Casimir bounds for spins 1/2 on an edge-capped square

All 5 sites have spin s = 1/2. H = Σ J Sᵢ·Sⱼ over 6 bonds:
J = 1 on 1–5, 2–5, 3–4
J = −1 on 1–2, 1–4, 2–3
Bound E₀, the lowest of its 32 energies, by splitting H into solvable pieces.

Bounds are rounded outwards (lower ones down, upper ones up). Gaps, the slack and its shares come from the printed numbers.

If H is a sum of pieces, E₀ is at least the sum of their lowest eigenvalues. S(A) sums the spins on the sites A, so S(A)² = Σ s(s+1) + 2Σ Sᵢ·Sⱼ. Two such spins of sizes a and b, coupled to c (written a ⊗ b → c), have S(A)·S(B) = [c(c+1) − a(a+1) − b(b+1)]/2. Images are under (1 2)(3 4).

Minimizing each bond, E₀ ≥ −3×(1/2)×(1/2) − 3×(1/2)×(1/2 + 1) = −3. That would need S₅·S(1,2) = −2×0.75 = −1.5, below its minimum −1.

A star is a site with some of its neighbours. A linear program shares the couplings among stars:
  S₅·S(1,2) ≥ −(1/2)×(1 + 1) = −1
  −S₁·S₂ ≥ −(1/2)×(1/2) = −0.25
  −S₁·S₄ ≥ −(1/2)×(1/2) = −0.25; likewise S₂·S₃
  S₃·S₄ ≥ −(1/2)×(1/2 + 1) = −0.75
So E₀ ≥ −1 − 0.25 − 2×0.25 − 0.75 = −2.5. Triangles such as S(1,2,5)² gain nothing. Bicliques such as S(1,3)·S(2,4) gain nothing.

S(A)², S(B)² and S(A)·S(B) commute, so mixed pieces are solvable too, bonded or not:
  −(1/3) S(1,2)·S(3,4) + (1/6) S(3,4)² is least at 1 ⊗ 1 → 2: −(1/3)×1 + (1/6)×2 = 0
  −(2/3) S₁·S(2,4) + (1/6) S(2,4)² is least at 1/2 ⊗ 1 → 3/2: −(2/3)×(1/2) + (1/6)×2 = 0 [2 images]
  S₅·S(1,2) + (1/6) S(1,2)² is least at 1/2 ⊗ 1 → 1/2: (−1) + (1/6)×2 = −2/3
  (2/3) S₃·S₄ ≥ −(2/3)×(1/2)×(1/2 + 1) = −1/2
Pairs in several pieces get their full J: 1/3 − 2×2/3 = −1 on 1–2; 1/3 − 1/3 = 0 on 1–3; −1/3 − 2/3 = −1 on 1–4; 2/3 + 1/3 = 1 on 3–4 (and pairs equivalent by symmetry). Subtract the squares' s(s+1) terms, (4/3)×(3/4) = 1. So E₀ ≥ −2/3 − 1/2 − 1 = −13/6.

Any state's mean energy bounds E₀ from above. A collinear state with 5 down frustrates 3–4 and gives −5×0.25 + 0.25 = −1. In a coupled state Sᵢ acts as gᵢS(A) (projection theorem), with g = 1 at first. Joining A to B adds the energy K times the product S(A)·S(B), where K = Σ J gᵢgⱼ over the bonds between them:
  Align S(1,2) to 1: g = 1/2, inner bonds −1×0.25 = −0.25.
  S₃ with S₄, 1/2 ⊗ 1/2 → 0: product (0 − 0.75 − 0.75)/2 = −0.75, K = 1, energy −0.75.
  S(1,2) with S₅, 1 ⊗ 1/2 → 1/2: product (0.75 − 2 − 0.75)/2 = −1, K = 2×1×(1/2) = 1, energy −1.
So E₀ ≤ −0.25 − 0.75 − 1 = −2, with S = 1/2 carried by S(1,2,5).

method | certified E₀ | relative gap to −2.081138
6 bonds | ≥ −3.0000 | 44%
+ 11 stars | ≥ −2.5000 | 20%
+ 1 triangle | ≥ −2.5000 | 20%
+ 1 biclique | ≥ −2.5000 | 20%
5 pieces as above | ≥ −2.1667 | 4.1%
SDP, ⟨O†O⟩ ≥ 0 for O linear in the spins (6 moments, <0.1 s) | ≥ −3.5447 | 70%
SDP, O quadratic (15 moments, <0.1 s) | ≥ −2.081139 | <0.001%
collinear | ≤ −1.0000 | 52%
coupled | ≤ −2.0000 | 3.9%
diagonalization (blocks ≤ 5, <0.1 s) | −2.081139 to −2.081138 | 0

Uncertified ⟨Sᵢ·Sⱼ⟩, averaged over images, in the ground state (coupled state in brackets): 0.224 (0.250) on 1–2, 0.079 (0.000) on 1–4, −0.487 (−0.500) on 1–5, −0.724 (−0.750) on 3–4. The last split's slack, −2.081138 + 2.1667 = 0.085562, divides among its pieces by how far their means in that state (from unrounded correlations) exceed their minima:
piece | mean | minimum | share with images
−(2/3) S₁·S(2,4) + (1/6) S(2,4)² | 0.0214 | 0 | 50%
S₅·S(1,2) + (1/6) S(1,2)² | −0.6496 | −2/3 | 20%
(2/3) S₃·S₄ | −0.483 | −0.5 | 20%
−(1/3) S(1,2)·S(3,4) + (1/6) S(3,4)² | 0.0086 | 0 | 10%

Diagonalization finds S = 1/2 for the ground state. It puts other total spins, led by 3/2, above −1.3957, so at least 0.685438 higher.